Confining the equilibrium size of ¹Σg⁺ in two electrons on charges 3/4, 1 and 3/4 (line)

Two electrons move in the continuum around fixed point charges: X(1), X(2) and X(3) lie on a line in that order, with spacing R. In atomic units Ĥ = h₁ + h₂ + 1/r₁₂ + C/R, with h = −∇²/2 − (3/4)/r_X(1) − 1/r_X(2) − (3/4)/r_X(3). Here C/R is the centres' exact repulsion, so C is 2·(3/4)/1 + (9/16)/2 = 1.78125. The point group is D∞h, of whose rotations about the z axis only multiples of 45° are used to sort the states. E(R) is the lowest level in ¹Σg⁺ (totally symmetric). Where is its minimum, with the shape held fixed?

Bounds are rounded outwards (lower ones down, upper ones up), C is rounded down in the bound for small R, and each chord's constant term comes from its rounded slope. Gaps and percentages come from the printed numbers, and the gaps are rounded up.

At each size, h is replaced by certified lower bounds on its levels, and 1/r₁₂ by the smaller (Q r₁₂ Q)⁻¹ on a set Q of orbital pairs. That is Bazley's lower bound on E, and it also gives a ρ below the next level. A normalized ψ of K correlated Gaussians gives the upper bound λ, with residual r = (Ĥ − λ)ψ. For a shift c that makes Ĥ + c positive, (Ĥ − E)(Ĥ − ρ)/(Ĥ + c) ≥ 0. This weighted form of Temple's inequality puts E within the gap μ(ρ + c)/(ρ − λ) of λ, for a certified μ ≥ ⟨r|(Ĥ + c)⁻¹|r⟩, rounded up far enough to cover the rounding of λ. An uncertified scan with a small basis locates the well and guides the choice of sizes. At R = 1.55, where ρ = −0.529 and c = 3.551:

K | λ | weighted gap
8 | −1.0673 | 0.0102·3.022/0.5383 ≤ 0.0573
16 | −1.0709 | 0.00196·3.022/0.5419 ≤ 0.0110
32 | −1.07163 | 0.000275·3.022/0.54263 ≤ 0.00154
64 | −1.071724 | 2.15×10⁻⁵·3.022/0.542724 ≤ 0.000120
128 | −1.07173126 | 1.62×10⁻⁶·3.022/0.54273126 ≤ 0.00000903
256 | −1.07173173 | 2.27×10⁻⁷·3.022/0.54273173 ≤ 0.00000127

The well's lowest upper bound is U = −1.07173173, at R = 1.55. Other sizes, each with its own c, can do with fewer Gaussians where they lie well above that:

R | Bazley | ρ | K | λ | weighted gap | best lower bound L | seconds
0.5 | −0.0648 | 0.975 | 8 | −0.0221 | 0.00920·5.613/0.9971 ≤ 0.0518 | −0.0648 | 5.2
1.1 | −1.0367 | −0.331 | 32 | −1.01171 | 0.000226·3.35/0.68071 ≤ 0.00112 | −1.01283 | 6.7
1.4 | −1.0887 | −0.482 | 64 | −1.0672889 | 1.87×10⁻⁵·3.146/0.5852889 ≤ 0.0001006 | −1.0673895 | 8.2
1.505 | −1.0914 | −0.517 | 128 | −1.07140446 | 1.70×10⁻⁶·3/0.55440446 ≤ 0.00000920 | −1.07141366 | 18
1.535 | −1.0914 | −0.525 | 256 | −1.07170522 | 2.01×10⁻⁷·3.015/0.54670522 ≤ 0.00000111 | −1.07170633 | 57
1.543 | −1.0914 | −0.527 | 256 | −1.071729221 | 1.79×10⁻⁷·3.019/0.544729221 ≤ 0.000000993 | −1.071730214 | 54
1.55 | −1.0913 | −0.529 | 256 | −1.07173173 | 2.27×10⁻⁷·3.022/0.54273173 ≤ 0.00000127 | −1.07173300 | 58
1.552 | −1.0914 | −0.530 | 256 | −1.07172935 | 2.19×10⁻⁷·3.023/0.54172935 ≤ 0.00000123 | −1.07173058 | 60
1.56 | −1.0912 | −0.532 | 256 | −1.07170624 | 2.27×10⁻⁷·3.027/0.53970624 ≤ 0.00000128 | −1.07170752 | 59
1.59 | −1.0909 | −0.540 | 128 | −1.07143379 | 1.69×10⁻⁶·2.82/0.53143379 ≤ 0.00000897 | −1.07144276 | 16
1.7 | −1.0864 | −0.565 | 64 | −1.068281 | 2.32×10⁻⁵·2.748/0.503281 ≤ 0.000127 | −1.068408 | 6.8
2.1 | −1.0547 | −0.620 | 32 | −1.04001 | 0.000300·2.572/0.42001 ≤ 0.00184 | −1.04185 | 5.3
3.8 | −0.9031 | −0.711 | 8 | −0.886 | 0.0115·2.381/0.175 ≤ 0.157 | −0.9031 | 5.6
8 | −0.7956 | −0.692 | 8 | −0.7912 | 0.00506·2.566/0.0992 ≤ 0.1309 | −0.7956 | 6.7
17 | −0.7872 | −0.682 | 8 | −0.7842 | 0.00475·2.674/0.1022 ≤ 0.1243 | −0.7872 | 11
35 | −0.7844 | −0.644 | 8 | −0.7814 | 0.00475·2.786/0.1374 ≤ 0.0964 | −0.7844 | 14
75 | −0.7827 | −0.748 | 8 | −0.7799 | 0.00475·2.689/0.0319 ≤ 0.4004 | −0.7827 | 15

Scaling lengths by R turns R²Ĥ into a kinetic energy plus R times a fixed potential, so R²E is concave and lies above its chords. Between sizes a and b, R²(E − U) is therefore at least its own chord less |U|(R − a)(b − R). Give each size with L > U the reach w = R√((L − U)/|U|), rounded down. By Cauchy–Schwarz, E stays above U between two sizes whose reaches add up to more than the step between them:

R | L − U | w | w + next w, against the step
0.5 | 1.00693173 | 0.484 | 0.741 > 0.6
1.1 | 0.05890173 | 0.257 | 0.3461 > 0.3
1.4 | 0.00434223 | 0.0891 | 0.115 > 0.105
1.505 | 0.00031807 | 0.0259 | 0.03337 > 0.03
1.535 | 0.00002540 | 0.00747 | 0.0093 > 0.008
1.543 | 0.000001516 | 0.00183 | —
1.55 | −0.00000127 | no reach | —
1.552 | 0.00000115 | 0.0016 | 0.00901 > 0.008
1.56 | 0.00002421 | 0.00741 | 0.03351 > 0.03
1.59 | 0.00028897 | 0.0261 | 0.1207 > 0.11
1.7 | 0.00332373 | 0.0946 | 0.4446 > 0.4
2.1 | 0.02988173 | 0.35 | 1.85 > 1.7
3.8 | 0.16863173 | 1.5 | 5.56 > 4.2
8 | 0.27613173 | 4.06 | 12.81 > 9
17 | 0.28453173 | 8.75 | 26.85 > 18
35 | 0.28733173 | 18.1 | 57 > 40
75 | 0.28903173 | 38.9 | —

For small R, uniting the centres and dropping the electrons' repulsion (1s², charge 5/2) gives E ≥ −6.25 + 1.7812/R, which is at least −0.32 up to R = 0.3. Its reach there is 0.251, and 0.735 > 0.2 joins it to R = 0.5. For large R, the lowest level of h is above −0.5201 at R = 75 and never falls on stretching (Lieb and Simon), so from there on E ≥ −1.0402 > U. Over all R, then, E is lowest between R = 1.543 and 1.552 (±0.29%). The chords there, rounded down to R²E ≥ 2.56467897 − 3.31581775R and 2.57364338 − 3.32160124R, keep E above −1.0717372 and −1.0717331, so that minimum is in [−1.0717372, −1.07173173]. The minimum is between 0.29048173 and 0.2904872 below separated centres with one 1s electron on a charge 1 and one 1s electron on a charge 3/4 (−1/2 − 9/32 = −0.78125), a depth known to ±0.00094%. Other ways of breaking up, or of changing shape, may lie lower. Bazley's bounds alone first exceed U at R = 1.1 and 2.1, going outwards.